Moment hierarchy for a compass-type model on the J₁–J₂–J₃ honeycomb lattice, K = (1, 0.5, 0.5)

Spins 1/2 with Pauli matrices σ = (X, Y, Z) sit on the infinite J₁–J₂–J₃ honeycomb lattice. Its 2D cell has two sites (A1, A2), and A2(−1,0) is A2 shifted by (−1,0) cells. Each cell's twelve bonds form three symmetry classes:
class 1, K₁ = 1: x-bonds A1–A2, A1–A2(−1,0), A1–A2(0,−1) (first neighbours, making a connected net)
class 2, K₂ = 0.5: y-bonds A1–A1(1,0), A1–A1(0,1), A1–A1(1,−1), A2–A2(1,0), A2–A2(0,1), A2–A2(1,−1) (second neighbours, making separate nets)
class 3, K₃ = 0.5: x-bonds A1–A2(1,−1), A1–A2(−1,1), A1–A2(−1,−1) (third neighbours, making separate nets)
H = Σ K σᵞᵢσᵞⱼ counts each bond once. Here γ is the bond's own axis. Bound the ground-state energy per site, e.

Bounds and proved ranges are rounded outwards (lower ends down, upper ends up). Gaps and percentages come from the printed numbers.

Let k₁, k₂, k₃ be the means of ⟨σᵞσᵞ⟩ over each class. Then e = 1.5 k₁ + 1.5 k₂ + 0.75 k₃. Squares give a first bound. Products are symmetrized, so that anticommuting strings cancel, and a string outside H is bounded by ±1.
Call A1 site 0 and A2, A2(−1,0), A2(0,−1), A1(1,0), A1(−1,0), A1(0,1), A1(0,−1), A1(1,−1), A1(−1,1), A2(1,−1), A2(−1,1), A2(−1,−1) sites 1 to 12, with T₁ = X₀X₁+X₀X₂+X₀X₃, T₂ = Y₀Y₄+Y₀Y₅+Y₀Y₆+Y₀Y₇+Y₀Y₈+Y₀Y₉ and T₃ = X₀X₁₀+X₀X₁₁+X₀X₁₂. For V = 4.9 + T₁ + 0.5 T₂ + 0.5 T₃,
  0 ≤ V² = 24.01 + 9.8 T₁ + 4.9 T₂ + 4.9 T₃ + T₁² + T₁T₂ + T₁T₃ + 0.25 T₂² + 0.5 T₂T₃ + 0.25 T₃².
On average T₁ = 3k₁, T₂ = 6k₂, T₃ = 3k₃, T₁² ≤ 9, T₁T₂ = 0, T₁T₃ ≤ 9, T₂² ≤ 24 + 12k₂, T₂T₃ = 0 and T₃² ≤ 9, so 29.4 k₁ + 32.4 k₂ + 14.7 k₃ ≥ −50.26.
Multiplying by 0.0463 gives e ≥ −2.32704 + R, with the remainder R = 0.13878 k₁ − 0.00012 k₂ + 0.06939 k₃. Since k₁ ≥ −1, k₂ ≤ 1 and k₃ ≥ −1, R ≥ −0.20829. So e ≥ −2.5354.

Any state bounds e from above. These repeat a unit along the given cell vectors, perhaps with commuting or disjoint gates on top, so that interval arithmetic can evaluate them on the infinite lattice.
optimized unit | repeated by | e ≤
two unentangled spins | (1,0) (0,1) | −2.25 + 10⁻⁶
two spins with 12 commuting gates exp(−iθSᶻSᶻ), one a bond, in local axes | (1,0) (0,1) | −2.2873
one 16-site cluster | (3,−2) (1,2) | −2.2725
one 16-site cluster joined by three 4-site gates | (2,−2) (1,3) | −2.2780

The matrix ⟨P†Q⟩ over any list of operators is positive semidefinite in every state. A ground state averaged over symmetries keeps its energy, so entries can be equated under translations and 12 point operations, and many vanish or coincide by spin symmetries and time reversal. Optimizing over the remaining entries, or moments, is a semidefinite program, whose dual certificate is verified in interval arithmetic. The list is centred on A1, with 1 included, and reach is the sum of an operator's sites' distances from the centre, in bonds. For example, with A1, A2, A1(1,0), A2(1,−1) as sites 0 to 3, the matrix's real part includes
P \ Q | X₀ | X₁ | X₃ | iZ₀Y₂
X₀ | 1 | k₁ | k₃ | k₂
X₁ | k₁ | 1 | ⟨X₁X₃⟩ | 0
X₃ | k₃ | ⟨X₁X₃⟩ | 1 | 0
iZ₀Y₂ | k₂ | 0 | 0 | 1

rung | operators added (how many) | moments | e ≥ | relative gap to −2.2873 | uncertified k₁, k₂, k₃ | seconds
1 | X, Y, Z to reach 1 (39); H's own bond strings to reach 1 (12) | 13 | −2.4359 | 6.5% | −0.94, −0.22, −0.94 | <0.1
2 | X, Y, Z to reach 5 (543); H's own bond strings to reach 4 (165) | 459 | −2.4003 | 4.9% | −0.95, −0.17, −0.95 | 1
3 | other Pauli strings on bonds to reach 2 (360) | 1049 | −2.2922 | 0.21% | −0.98, −0.06, −0.98 | 3
4 | X, Y, Z to reach 6 (759); H's own bond strings to reach 6 (357); other Pauli strings on bonds to reach 4 (1320) | 3848 | −2.2921 | 0.21% | −0.98, −0.06, −0.98 | 49

Starting from rung 3's −2.2922, each group of operators is either dropped or extended by one shell, and the extensions' gains were used to choose rung 4:
operators | e ≥ if dropped | next reach (how many) | moments | e ≥ if extended
X, Y, Z | −2.3019 | 6 (759) | 1112 | −2.2921
H's own bond strings | −2.2927 | 5 (279) | 1432 | −2.2922
other Pauli strings on bonds | −2.4003 | 3 (888) | 2198 | −2.2922
Dropping other Pauli strings on bonds costs most, 0.1081 or 2206% of that rung's gap.

Rung 4 raises the −2.5354 worked out above to −2.2921, with a separate certificate that isn't printed. So −2.2921 ≤ e ≤ −2.2873, which is 0.0373 to 0.0421 below the unentangled state's −2.25. Diagonalizing 16 sites with periods (3,−2) (1,2) gives an uncertified −2.2848, which the upper bound rules out for the infinite lattice. Minimizing and maximizing a mean under rung 3 and e ≤ −2.2873 bounds it too.
symmetry-averaged mean | rung 4, uncertified | best trial state | proved range
k₁ | −0.982 | −0.985 | −0.993 to −0.968
k₂ | −0.055 | −0.047 | −0.074 to −0.036
k₃ | −0.981 | −0.985 | −0.993 to −0.965

At other values of K₂, rung 3 and a state with commuting gates, its repeating unit and angles chosen afresh for each row, give these bounds, beside the rung's uncertified means:
K₂ | e ≥ | e ≤ | relative gap | k₁ | k₂ | k₃
−0.1 | −2.2518 | −2.2517 | 0.0044% | −1.00 | 0.01 | −1.00
0.1 | −2.2518 | −2.2516 | 0.0089% | −1.00 | −0.01 | −1.00
0.3 | −2.2654 | −2.2640 | 0.062% | −0.99 | −0.03 | −0.99
0.7 | −2.3317 | −2.3202 | 0.50% | −0.97 | −0.08 | −0.96
0.9 | −2.3830 | −2.3614 | 0.91% | −0.95 | −0.10 | −0.94
1.3 | −2.5232 | −2.4651 | 2.4% | −0.88 | −0.14 | −0.87